Casimir inequalities for a spin-½ Heisenberg strip with two sites, one triangle and two squares per cell

Each cell n ∈ ℤ has spins aₙ and bₙ of length ½ (ħ = 1), and

H = Σₙ [aₙ·aₙ₊₁ + aₙ·bₙ₊₁ + bₙ·aₙ₊₂ − aₙ·aₙ₊₂].

Bound the ground-state energy per cell, e, in exact rationals by adding angular momenta.

Bounds and percentage ranges are rounded outwards (lower ends down, upper ends up), but a fraction's decimal after ≈ is rounded to the nearest. The gap and percentages come from the printed bounds.

Averaged over n, let x = ⟨aₙ·aₙ₊₁⟩, y = ⟨aₙ·bₙ₊₁ + bₙ·aₙ₊₂⟩/2 and z = ⟨aₙ·aₙ₊₂⟩, so that e = x + 2y − z. A block here is two groups of spins, with one coupling inside each and one between them. The pairs in a group of total length A add up to [A(A + 1) − Σs(s + 1)]/2, and groups of lengths A ≥ B have a scalar product in [−B(A + 1), AB]. A block's lowest level, averaged over its images under the lattice's symmetries, is a linear inequality on the means, and a linear program combines these.

Single bonds give x ≥ −3/4, y ≥ −3/4 and z ≤ 1/4, so e ≥ −3/4 − 3/2 − 1/4 = −5/2 = −2.5.

Blocks of three spins:
- a₂·(a₁ + a₃) ≥ −½×(1 + 1), so x ≥ −1/2 (the last optimum had −3/4).
- b₂·(a₁ + a₄) ≥ −½×(1 + 1), so y ≥ −1/2 (was −3/4).
Then e = x + 2y − z ≥ −1/2 − 1 − 1/4 = −7/4 = −1.75. An optimal point is x = −1/2, y = −1/2, z = 1/4.

Blocks of four spins:
- a₃·(b₁ + a₂ + b₄) ≥ −½×(3/2 + 1), so x + 2y ≥ −5/4 (was −3/2).
Then e = (x + 2y) − z ≥ −5/4 − 1/4 = −3/2 = −1.5. An optimal point is x = −5/12, y = −5/12, z = 1/4. Such blocks of five or six gain nothing in x, y and z alone.

Bring in the uncoupled p = ⟨aₙ·aₙ₊₃⟩, which must cancel in the end:
- a₃·(b₁ + a₂ + a₄ + b₄) ≥ −½×(2 + 1), so x + y ≥ −3/4 (was −5/6).
- With a₁ + a₂ of length 0 or 1, −2 a₄·(a₁ + a₂) + a₁·a₂ is at least 0 − 3/4 = −3/4 or −1 + 1/4 = −3/4, so x − 2z − 2p ≥ −3/4.
- (a₁ + b₂ + a₄)² ≥ 3/4 (spin ½ or more) puts its three pairs' sum at or above (3/4 − 3×3/4)/2, so 2y + p ≥ −3/4.
Then e = (2/3)(x + y) + (1/3)(x − 2z − 2p) + (2/3)(2y + p) − (1/3)z ≥ −1/2 − 1/4 − 1/2 − 1/12 = −4/3 ≈ −1.3333. An optimal point is x = −5/12, y = −1/3, z = 1/4, p = −1/12.

Bring in the uncoupled q = ⟨aₙ·bₙ + bₙ·aₙ₊₁⟩/2, r = ⟨aₙ·bₙ₊₂ + bₙ·aₙ₊₃⟩/2 and t = ⟨bₙ·bₙ₊₃⟩, which must cancel in the end:
- With b₁ + a₂ + a₄ + b₄ of length 0, 1 or 2, 4 a₃·(b₁ + a₂ + a₄ + b₄) + b₁·a₂ + b₁·a₄ + b₁·b₄ + a₂·a₄ + a₂·b₄ + a₄·b₄ is at least 0 − 3/2 = −3/2, −4 − 1/2 = −9/2 or −6 + 3/2 = −9/2, so 8x + 8y + z + 2q + 2r + t ≥ −9/2.
- With b₁ + a₃ of length 0 or 1, −2 a₁·(b₁ + a₃) + b₁·a₃ is at least 0 − 3/4 = −3/4 or −1 + 1/4 = −3/4, so y − 2z − 2q ≥ −3/4.
- With a₃ + b₃ of length 0 or 1, −2 a₁·(a₃ + b₃) + a₃·b₃ is at least 0 − 3/4 = −3/4 or −1 + 1/4 = −3/4, so −2z + q − 2r ≥ −3/4.
- With b₁ + a₂ of length 0 or 1, −2 b₄·(b₁ + a₂) + b₁·a₂ is at least 0 − 3/4 = −3/4 or −1 + 1/4 = −3/4, so q − 2r − 2t ≥ −3/4.
Then e = (4/45)(8x + 8y + z + 2q + 2r + t) + (13/45)(x − 2z − 2p) + (2/15)(y − 2z − 2q) + (26/45)(2y + p) − (7/45)z + (2/45)(−2z + q − 2r) + (2/45)(q − 2r − 2t) ≥ −2/5 − 13/60 − 1/10 − 13/30 − 7/180 − 1/30 − 1/30 = −113/90 ≈ −1.2556. An optimal point is x = −47/180, y = −67/180, z = 1/4, p = −1/180, q = −11/180, r = 17/180, t = 1/4.

All two-group blocks of up to six among nine consecutive spins (ordered a₁, b₁, a₂, …), with 12 unknowns, give e ≥ −77/62 ≈ −1.2419 from 8 inequalities, a separate certificate that is not printed. The uncoupled p, q, r and t were picked with hindsight, by trying subsets of the means in this program's certificate.

From above, take products of blocks in which two groups at full length are coupled to their least total spin. The projection theorem gives the moments, and a bond between blocks has their product. Periods of 1, 2, 3 and 4 cells were searched.
- Single spins, repeated every cell: point a₁ up and b₁ down. Then x = 1/4, y = −1/4 and z = 1/4, so e ≤ −1/2 = −0.5.
- Pairs, repeated every cell: couple a₁ with b₂ to a singlet, so that ⟨a₁·b₂⟩ = −3/4. Then x = 0, y = (−3/4 + 0)/2 = −3/8 and z = 0, so e ≤ −3/4 = −0.75.
- Up to four spins: nothing lower was found.

Numerically, locally translation-invariant density matrices on 10 spins certify e ≥ −1.074 (0.5 s for the best cluster tried), and a matrix-product state of bond dimension 32 certifies e ≤ −1.006 (0.8 s). The gap between the rational bounds −77/62 (from all two-group blocks) and −3/4 is 0.492, about 49% of |e| ≈ 1.006. By the numerical bounds, the rational lower bound's own error is 34 to 48% of that gap.

The matrix-product state has x = −0.2359, y = −0.3536, z = 0.0637, p = 0.0716, q = 0.0607, r = 0.1448 and t = 0.1349 (uncertified). Its excess over −113/90, which includes its own error, is the sum of each inequality's slack times its multiplier:

inequality | slack | multiplier | product
8x + 8y + z + 2q + 2r + t ≥ −9/2 | 0.3936 | 4/45 | 0.0350
x − 2z − 2p ≥ −3/4 | 0.2435 | 13/45 | 0.0703
y − 2z − 2q ≥ −3/4 | 0.1476 | 2/15 | 0.0197
2y + p ≥ −3/4 | 0.1144 | 26/45 | 0.0661
z ≤ 1/4 | 0.1863 | 7/45 | 0.0290
−2z + q − 2r ≥ −3/4 | 0.3937 | 2/45 | 0.0175
q − 2r − 2t ≥ −3/4 | 0.2513 | 2/45 | 0.0112

These products, from the rounded means, add up to 0.2488.